Ground-state bootstrap of a loop of three Josephson junctions

Superconducting islands 1 and 2 and the ground, 0, are joined by the junctions 1–0, 1–2 (area 2) and 2–0. A junction of the default area, 1, has capacitance C and Josephson energy 4, in units of e²/2C. A further capacitance C joins 1–2. H = 4nᵀc⁻¹n + V, where c is the capacitance matrix in units of C, nⱼ = −i ∂/∂φⱼ counts Cooper pairs, with no cut-off, and
  V = −4 cos φ₁ − 4 cos φ₂ − 8 cos(φ₁ − φ₂).
Bound the ground energy E₀ on both sides.

Bounds, including derived ones, are rounded outwards (lower ones down, upper ones up). Gaps and growth factors come from the printed numbers.

Here c = [4, −3; −3, 4], so the charging energy is (16n₁² + 24n₁n₂ + 16n₂²)/7. The ground state is invariant under (φ₁, φ₂) → (−φ₁, −φ₂) and (φ₁, φ₂) → (φ₂, φ₁). For an angle θ, write i[H, θ] = 2κm with [θ, m] = i, and V′ = i[m, V]. The stationarity of m sin tθ is the recursion 2κt⟨m cos tθ m⟩ = ⟨V′ sin tθ⟩ − ½κt³⟨cos tθ⟩. For instance, at t = 1:
  θ = φ₁: κ = 16/7, m = n₁ + 0.75n₂, V′ = 4 sin φ₁ + 3 sin φ₂ + 2 sin(φ₁ − φ₂)
    ⟨m cos θ m⟩ = (28 − 16⟨cos φ₁⟩ + 14⟨cos φ₂⟩ − 28⟨cos 2φ₁⟩ − 21⟨cos(φ₁ + φ₂)⟩ + 21⟨cos(φ₁ − φ₂)⟩ − 14⟨cos(2φ₁ − φ₂)⟩)/64
  θ = φ₁ − φ₂: κ = 8/7, m = 0.5n₁ − 0.5n₂, V′ = 2 sin φ₁ − 2 sin φ₂ + 8 sin(φ₁ − φ₂)
    ⟨m cos θ m⟩ = (28 + 7⟨cos φ₁⟩ + 7⟨cos φ₂⟩ − 4⟨cos(φ₁ − φ₂)⟩ − 7⟨cos(2φ₁ − φ₂)⟩ − 7⟨cos(φ₁ − 2φ₂)⟩ − 28⟨cos(2φ₁ − 2φ₂)⟩)/16

For a real periodic F, H is the local energy ε = (H exp F)/exp F plus a positive form in the operators ∂ⱼ − ∂ⱼF. Take
  F = 0.7 cos φ₁ + 0.7 cos φ₂ + 1.7 cos(φ₁ − φ₂)
  ∂₁F = −0.7 sin φ₁ − 1.7 sin(φ₁ − φ₂)
  ∂₂F = −0.7 sin φ₂ + 1.7 sin(φ₁ − φ₂)
  ε = (−485 − 539 cos φ₁ − 539 cos φ₂ + 98 cos 2φ₁ + 147 cos(φ₁ + φ₂) − 1207 cos(φ₁ − φ₂) + 98 cos 2φ₂ + 119 cos(2φ₁ − φ₂) + 119 cos(φ₁ − 2φ₂) + 289 cos(2φ₁ − 2φ₂))/175
A sum of squares proves ε ≥ −11.46, so E₀ ≥ −11.46. With more harmonics,
  F = 0.91 cos φ₁ + 0.91 cos φ₂ − 0.08 cos(φ₁ + φ₂) + 2.2 cos(φ₁ − φ₂) − 0.08 cos(2φ₁ − φ₂) − 0.08 cos(φ₁ − 2φ₂) − 0.07 cos(2φ₁ − 2φ₂)
  ε = (−82680 − 43580 cos φ₁ − 43580 cos φ₂ + 15106 cos 2φ₁ + 13579 cos(φ₁ + φ₂) − 107403 cos(φ₁ − φ₂) + 15106 cos 2φ₂ + 448 cos 3φ₁ − 5096 cos(2φ₁ + φ₂) + 14446 cos(2φ₁ − φ₂) − 5096 cos(φ₁ + 2φ₂) + 14446 cos(φ₁ − 2φ₂) + 448 cos 3φ₂ − 3640 cos(3φ₁ − φ₂) + 448 cos(2φ₁ + 2φ₂) + 45712 cos(2φ₁ − 2φ₂) − 3640 cos(φ₁ − 3φ₂) − 6554 cos(3φ₁ − 2φ₂) − 6554 cos(2φ₁ − 3φ₂) + 256 cos(4φ₁ − 2φ₂) − 6096 cos(3φ₁ − 3φ₂) + 256 cos(2φ₁ − 4φ₂) + 336 cos(4φ₁ − 3φ₂) + 336 cos(3φ₁ − 4φ₂) + 196 cos(4φ₁ − 4φ₂))/17500
Now ε ≥ −11.2, so E₀ ≥ −11.2.

At level L, an operator O combines products of up to L of V's exponentials, and of up to L − 1 with one nⱼ. Every state has ⟨O†O⟩ ≥ 0, and the ground state is stationary and has ⟨O†[H, O]⟩ ≥ 0 too. The least and greatest ⟨H⟩ that they allow bound E₀, by exactly checked semidefinite duals. The gap is from the lower bound to the best trial energy, relative to the zero-point energy, E₀ − min V ≈ 4.98.

L | operators | lower, from ⟨O†O⟩ alone | lower | upper | gap | seconds
1 | 9 | −11.39 | −11.33 | none | 0.062 | 0.1
2 | 33 | −11.038 | −11.0245 | −10.12 | 8.4×10⁻⁴ | 0.3
3 | 75 | −11.0230 | −11.02042 | −10.985 | 2.1×10⁻⁵ | 1
4 | 135 | −11.02104 | −11.0203209 | −11.007 | 8.4×10⁻⁷ | 8

Trial states give E₀ ≤ −9.09 (a product state) and E₀ ≤ −11.0203167 (all |nⱼ| ≤ 15). With constraints left out at level 2:

restriction | lower | distance from the best trial energy grows by
no exponential multiplies an nⱼ | −11.082 | ×15
only multiples of one term's angle | −11.0253 | ×1.2
⟨O†[H, O]⟩ ≥ 0 only at level 1, stationarity kept | −11.037 | ×4.0
no product of two exponentials | −11.046 | ×6.1
no new operator uses φ₁ − φ₂ | −11.032 | ×2.8

The constraints bound other means too. The last two columns are uncertified.

mean of | certified at level 2, with ⟨H⟩ ≤ the trial energy | an optimum of ⟨O†O⟩ ≥ 0 at level 1 | product state
cos φ₁ | [0.7927, 0.7951] | 0.80 | 0.84
cos(φ₁ − φ₂) | [0.87862, 0.87931] | 0.88 | 0.70
n₁² | [1.1248, 1.1291] | 0.99 | 0.70
n₁n₂ | [−0.8148, −0.8110] | −0.73 | 0 within 10⁻⁴

O = −0.1 sin φ₁ + 0.1 sin φ₂ − sin(φ₁ − φ₂) has zero mean, ⟨O[H, O]⟩ ≤ 1.084 and ⟨O²⟩ ≥ 0.238, so E₁ − E₀ ≤ 4.555 (diagonalization gives 4.428). With a flux phase of π/2 on junction 1–2 instead, level 2 and a trial state put E₀ in [−9.4998, −9.4969], higher by at least 1.52. With a flux phase of π on junction 1–2 instead, level 2 and a trial state put E₀ in [−6.3250, −6.3226], higher by at least 4.69. The harmonic approximation min V + ½Σω, with min V ≈ −16 and ω ≈ 4.78, 5.66, gives −10.78, which is provably too high.